Exactly solvable pieces for the mixed-spin (1, 1/2) Heisenberg model on a modulated face-centred cubic lattice, J = (1, 1/3, −2/3)

Spins 1 (A sites) and 1/2 (B sites) sit on an infinite face-centred cubic lattice with a periodic pattern of couplings. Its 3D cell has two sites (A, B), and A(1,0,0) is A shifted by (1,0,0) cells. Each cell's twelve bonds form three symmetry classes:
class 1, J₁ = 1: A–A(1,0,0), A–A(0,1,0), A–A(1,−1,0) (making sheets)
class 2, J₂ = 1/3: A–B, A–B(0,1,0), A–B(0,0,1), A–B(−1,1,0), A–B(1,0,1), A–B(0,1,1) (making a connected net)
class 3, J₃ = −2/3: B–B(1,0,0), B–B(0,1,0), B–B(1,−1,0) (making sheets)
H = Σ J Sᵢ·Sⱼ counts each bond once, with ħ = 1. Bound the ground-state energy per site, e.

Decimal bounds are rounded outwards (lower ones down, upper ones up). Gaps and percentages come from the printed numbers.

Let cₖ be the mean of ⟨S·S⟩ over class k. The classes have 3/2, 3 and 3/2 bonds per site, so e = (3/2)c₁ + c₂ − c₃. An operator inequality on a small piece, averaged over its symmetry copies, constrains c₁, c₂ and c₃ in any state. Minimizing e under such constraints gives a lower bound. A piece's sites are numbered as listed, and a sum of spins shares its letter with its quantum number.

Single bonds allow −2 ≤ c₁ ≤ 1 for spins 1 and 1, −1 ≤ c₂ ≤ 1/2 for spins 1/2 and 1 and −3/4 ≤ c₃ ≤ 1/4 for spins 1/2 and 1/2, so e ≥ −17/4, with the optimum c = (−2, −1, 1/4).

Stars.
(a) On the six-arm star {A, A(1,0,0), A(−1,0,0), A(0,1,0), A(0,−1,0), A(1,−1,0), A(−1,1,0)}, K = S₂+…+S₇ and T = S₁+K give S₁·K = (1/2)T(T+1) − (1/2)K(K+1) − 1, with minimum −7 at (K, T) = (6, 5) (next −6 at (5, 4), then −5 at (4, 3)). Its six bonds of class 1 give 6c₁ ≥ −7, which the last optimum's −12 violates.
(b) On the twelve-arm star {A, B, B(0,1,0), B(0,0,1), B(−1,1,0), B(1,0,1), B(0,1,1), A(1,0,0), A(−1,0,0), A(0,1,0), A(0,−1,0), A(1,−1,0), A(−1,1,0)}, K = S₂+…+S₁₃ and T = S₁+K give S₁·K = (1/2)T(T+1) − (1/2)K(K+1) − 1, with minimum −10 at (K, T) = (9, 8) (next −9 at (8, 7), then −8 at (7, 6)). Its six class-1 and six class-2 bonds give 6c₁ + 6c₂ ≥ −10, which the last optimum's −18 violates.
By c₃ ≤ 1/4, (a) and (b), e = (−c₃) + (1/12)(6c₁) + (1/6)(6c₁ + 6c₂) ≥ −1/4 − 7/12 − 5/3 = −5/2, now at c = (−7/6, −1/2, 1/4).

Simplices.
(c) On the triangle {A, A(1,0,0), A(0,1,0)}, T = S₁+S₂+S₃ gives S₁·S₂ + S₁·S₃ + S₂·S₃ = (1/2)T(T+1) − 3, with minimum −3 at T = 0 (next −2 at 1, then 0 at 2). Its three bonds of class 1 give 3c₁ ≥ −3, which the last optimum's −7/2 violates.
(d) On the tetrahedron {B, A, A(0,−1,0), A(1,−1,0)}, T = S₁+S₂+S₃+S₄ gives S₁·S₂ + S₁·S₃ + S₁·S₄ + S₂·S₃ + S₂·S₄ + S₃·S₄ = (1/2)T(T+1) − 27/8, with minimum −3 at T = 1/2 (next −3/2 at 3/2, then 1 at 5/2). Its bonds 2–3, 2–4, 3–4 (class 1) and 1–2, 1–3, 1–4 (class 2) give 3c₁ + 3c₂ ≥ −3, which the last optimum's −5 violates.
By c₃ ≤ 1/4, (c) and (d), e = (−c₃) + (1/6)(3c₁) + (1/3)(3c₁ + 3c₂) ≥ −1/4 − 1/2 − 1 = −7/4, now at c = (−1, 0, 1/4).

Complete multipartite pieces gain nothing, as c = (−1, 0, 1/4) still satisfies all 15 inequalities kept for these pieces, which aren't listed here.

Pieces with weighted inner bonds.
(e) On the 6-site piece {A, A(1,0,0), B(0,1,0), A(0,1,0), B(1,0,1), A(1,−1,0)}, K = S₁+S₂, L = S₃+S₄, M = S₅+S₆, N = L+M and T = K+N give 3K·N + 2S₅·S₆ + 2S₃·S₄ + 6S₁·S₂ = (3/2)T(T+1) − (3/2)N(N+1) + M(M+1) + L(L+1) + (3/2)K(K+1) − 35/2, with minimum −16 at (K, L, M, N, T) = (0, 1/2, 1/2, 0, 0), (0, 1/2, 1/2, 1, 1), (1, 1/2, 1/2, 1, 0), (1, 1/2, 3/2, 2, 1) and others (next −13). Its five class-1 and six class-2 bonds, counted with their weights, give 18c₁ + 16c₂ ≥ −16, which the last optimum's −18 violates.
(f) On the three-triangle windmill {A, A(1,0,0), A(0,1,0), A(−1,0,0), A(−1,1,0), A(0,−1,0), A(1,−1,0)}, K = S₂+S₃, L = S₄+S₅, M = S₆+S₇, N = K+L+M and T = S₁+N give 2S₁·N + S₆·S₇ + S₄·S₅ + S₂·S₃ = T(T+1) − N(N+1) + (1/2)M(M+1) + (1/2)L(L+1) + (1/2)K(K+1) − 8, with minimum −11 at (K, L, M, N, T) = (1, 1, 1, 3, 2), (1, 1, 2, 4, 3), (1, 2, 2, 5, 4) and (2, 2, 2, 6, 5) (next −10), up to swapping like groups of sites. Its nine bonds of class 1, counted with their weights, give 15c₁ ≥ −11, which the last optimum's −15 violates.
By c₃ ≤ 1/4, (e) and (f), e = (−c₃) + (1/16)(18c₁ + 16c₂) + (1/40)(15c₁) ≥ −1/4 − 1 − 11/40 = −61/40, now at c = (−11/15, −7/40, 1/4).

Trial states give upper bounds.
Point the spins in a plane, with A at 0°, B at 135°, and turn them by 225°, 90° and 0° per cell along the three axes. Then c₁ = (1/3)cos 90° + (2/3)cos 135°, c₂ = (1/6)cos 0° + (1/3)cos 135° and c₃ = (1/12)cos 90° + (1/6)cos 135°, so e ≤ −0.6582.
Put B down and A up, reversing with each step along the first axis. Then 2 of 3, 4 of 6 and 2 of 3 bonds are antiparallel, so c = (−1/3, −1/6, −1/12) and e ≤ −7/12 < −0.5833.
On each antiparallel bond of class 1 or 2, with i up and j down, now apply exp(−2iθ SˣᵢSʸⱼ), and write s = sin θ, u = cos θ. These gates commute, and a partner of spin S shortens a site's mean spin by u^(2S). Summing 2S over a site's partners gives m = 12 (A) and 8 (B). With g = uᵐ⁻¹, a gated bond's ⟨S·S⟩ is multiplied by gᵢgⱼ + s(gᵢ + gⱼ), and any other's by u^(2S) for each partner that its ends don't share:
  c₁ = (1/3)u¹² − (2/3)u²² − (4/3)su¹¹
  c₂ = (1/6)u¹² − (1/3)u¹⁸ − (1/3)su⁷ − (1/3)su¹¹
  c₃ = (1/12)u⁸ − (1/6)u¹⁶
At s = 0.13, c ≈ (−0.4096, −0.2157, −0.0676) and e ≤ −0.7625.
Or isolate the braced square {A, A(1,0,0), A(0,1,0), A(1,−1,0)} and the braced square {B, B(1,0,0), B(0,1,0), B(1,−1,0)}, repeated by (2,−1,0), (1,0,1) and (0,2,0). Rotation-averaged ground states make all other bonds vanish. On {A, A(1,0,0), A(0,1,0), A(1,−1,0)}, K = S₃+S₄ and T = S₁+S₂+K give S₁·S₂ + S₁·K + S₂·K = (1/2)T(T+1) − (1/2)K(K+1) − 2, with minimum −5 at (K, T) = (2, 0). On {B, B(1,0,0), B(0,1,0), B(1,−1,0)}, K = S₃+S₄ and T = S₁+S₂+K give −(2/3)(S₁·S₂ + S₁·K + S₂·K) = −(1/3)T(T+1) + (1/3)K(K+1) + 1/2, with minimum −5/6 at (K, T) = (1, 2). So e ≤ (−5 − 5/6)/8 = −35/48 < −0.7291.

Each row keeps the pieces above it, except in the last column. Gaps run from the exact fractions above to the −0.7625 of the gated state, relative to its magnitude.
pieces added | inequalities kept for these pieces (the strongest for each left side) | e ≥ | gap | e ≥ from these and single bonds
single bonds | 6 | −4.2500 | 457% | −4.2500
stars | 13 | −2.5000 | 228% | −2.5000
simplices | 6 | −1.7500 | 130% | −1.7500
complete multipartite pieces | 15 | −1.7500 | 130% | −2.0000
pieces with weighted inner bonds | 289 | −1.5250 | 100% | −1.5250
The last column also rests on:
  3c₁ + 2c₂ ≥ −7/2, from equal weights on the braced square {A, A(1,−1,0), B, A(1,0,0)}
  for complete multipartite pieces, e = (−c₃) + (1/2)(3c₁ + 2c₂) ≥ −1/4 − 7/4 = −2
Of the inequalities kept in all rows together, 316 aren't printed above, as no bound in the table needs them.

So −1.5250 ≤ e ≤ −0.7625. The gated state leaves slack 0.3176 in c₃ ≤ 1/4, 5.1760 in (e) and 4.8560 in (f). Multiplied by 1, 1/16 and 1/40, that is 42%, 42% and 16% of the gap of 0.7625. With e ≤ −0.7625, single bonds and the lettered inequalities force −0.734 ≤ c₁ ≤ 0.325; c₃ ≥ −0.513.